Ground state of 16 particles with the logarithmic repulsion −ln r on a spherical cap

16 identical classical particles lie on the part z ≥ 1/2 of the sphere ρ² + z² = 1 (ρ is the distance from the z axis). Each of the 120 pairs adds v = −ln r, with r the straight-line distance. Enclose the lowest energy E₀ over all configurations.

Bounds, including the cost of any other n, are rounded outwards (lower ones down, upper ones up). Gaps come from the printed bounds.

The tangent in r² at r = 1.26 gives v ≥ 0.26888 − 0.31495r² (rounded outwards). All points lie in a ball of squared radius 0.75, so Σ_pairs r² ≤ 192, and E₀ ≥ −28.3. A regular 16-gon at ρ = 0.86 has the distances 0.336, 0.658, 0.956, 1.216, 1.43, 1.589, 1.687, 1.72. Unrounded, they give v = 1.092, 0.4182, 0.04544, −0.1958, −0.3578, −0.4632, −0.5229, −0.5423, so E₀ ≤ −4.08.

The best of 600 numerical descents (point group C15v), with its particles grouped by place on the meridian, and with distances and energies from the unrounded positions:
particles | ρ | z | azimuths φ (°) | nearest r | Σv within
1 | 0 | 1 | – | 1 | 0
15 | 0.866 | 0.5 | 0 24 48 72 96 120 144 168 192 216 240 264 288 312 336 | 0.36 | −5.20707
Pairs between rows add 0. The total, verified and rounded up, gives E₀ ≤ −5.2070.

Let K(x, x′) = Σ_m K_m(s, s′) cos m(φ − φ′), s being the place on the meridian. If each K_m is a positive semidefinite form in a few functions of s, then Σ_ij K, with i = j included, is a sum of squares. Subtracting it and sharing the one-body terms among the pairs gives E₀ ≥ 120 min [v − 2K(x, x′) + W(x) + W(x′)] with W = −K(x, x)/15. With functions adapted to the trial configuration above, a semidefinite program picks K at sampled positions, and the minimum is then bounded rigorously on small cells that cover all positions. Its dual, the relaxed optimum, is a pair distribution that no configuration need have. The table gives its (uncertified) particle count and mean z in zones cut midway between the rows above, omitting zones with under 0.01 and merging neighbours whose means nearly coincide. Gaps are relative to 16a|v′(a)| = 16.0, with a = 0.360 the median nearest distance.
functions for m = 0, 1, … | relaxed optimum | lower bound | gap | seconds
3 2 1 1 | 16 at 0.5 | −11.74 | 41% | 4.1
4 3 2 1 1 1 | 16 at 0.5 | −7.47 | 14% | 4.5
5 4 3 3 2 2 1 1 1 | 1 at 1, 15 at 0.5 | −5.595 | 2.4% | 5.4
7 6 5 4 4 3 3 2 2 2 1 1 1 1 | 1 at 1, 15 at 0.5 | −5.2094 | 0.015% | 4.6

A harmonic costs nothing on a thin ring where its own sum vanishes. On the trial's largest row, the unrounded angles give Σ_ij cos m(φ − φ′) = 0 for m = 1 to 13. Most of the best kernel's gap of 0.0024 is lost in passing from sampled positions to whole cells.

The number n of particles with z > cos(π/6) ≈ 0.866 is 1 in the trial and 1 in the best kernel's relaxed optimum. Once n is fixed, pairs with two, one or no particles there can have separate minima. For n = 1 a new kernel gives 15 × (−0.0396371) + 105 × (−0.0439487) ≥ −5.2092. One more kernel is made for n = 0 and one for n = 2 to 16 together (14 s in all), and each n takes the best bound from any kernel, the earlier ones included:
n | E, at least
0 | −4.9308
1 | −5.2092
2 | −4.5964
3 | −3.8195
4 to 16 | −3.0217
Every ground state thus has n = 1, and any other n costs at least 0.27 more. In all, −5.2092 ≤ E₀ ≤ −5.2070, a gap of 0.014% against the tangent's 144%.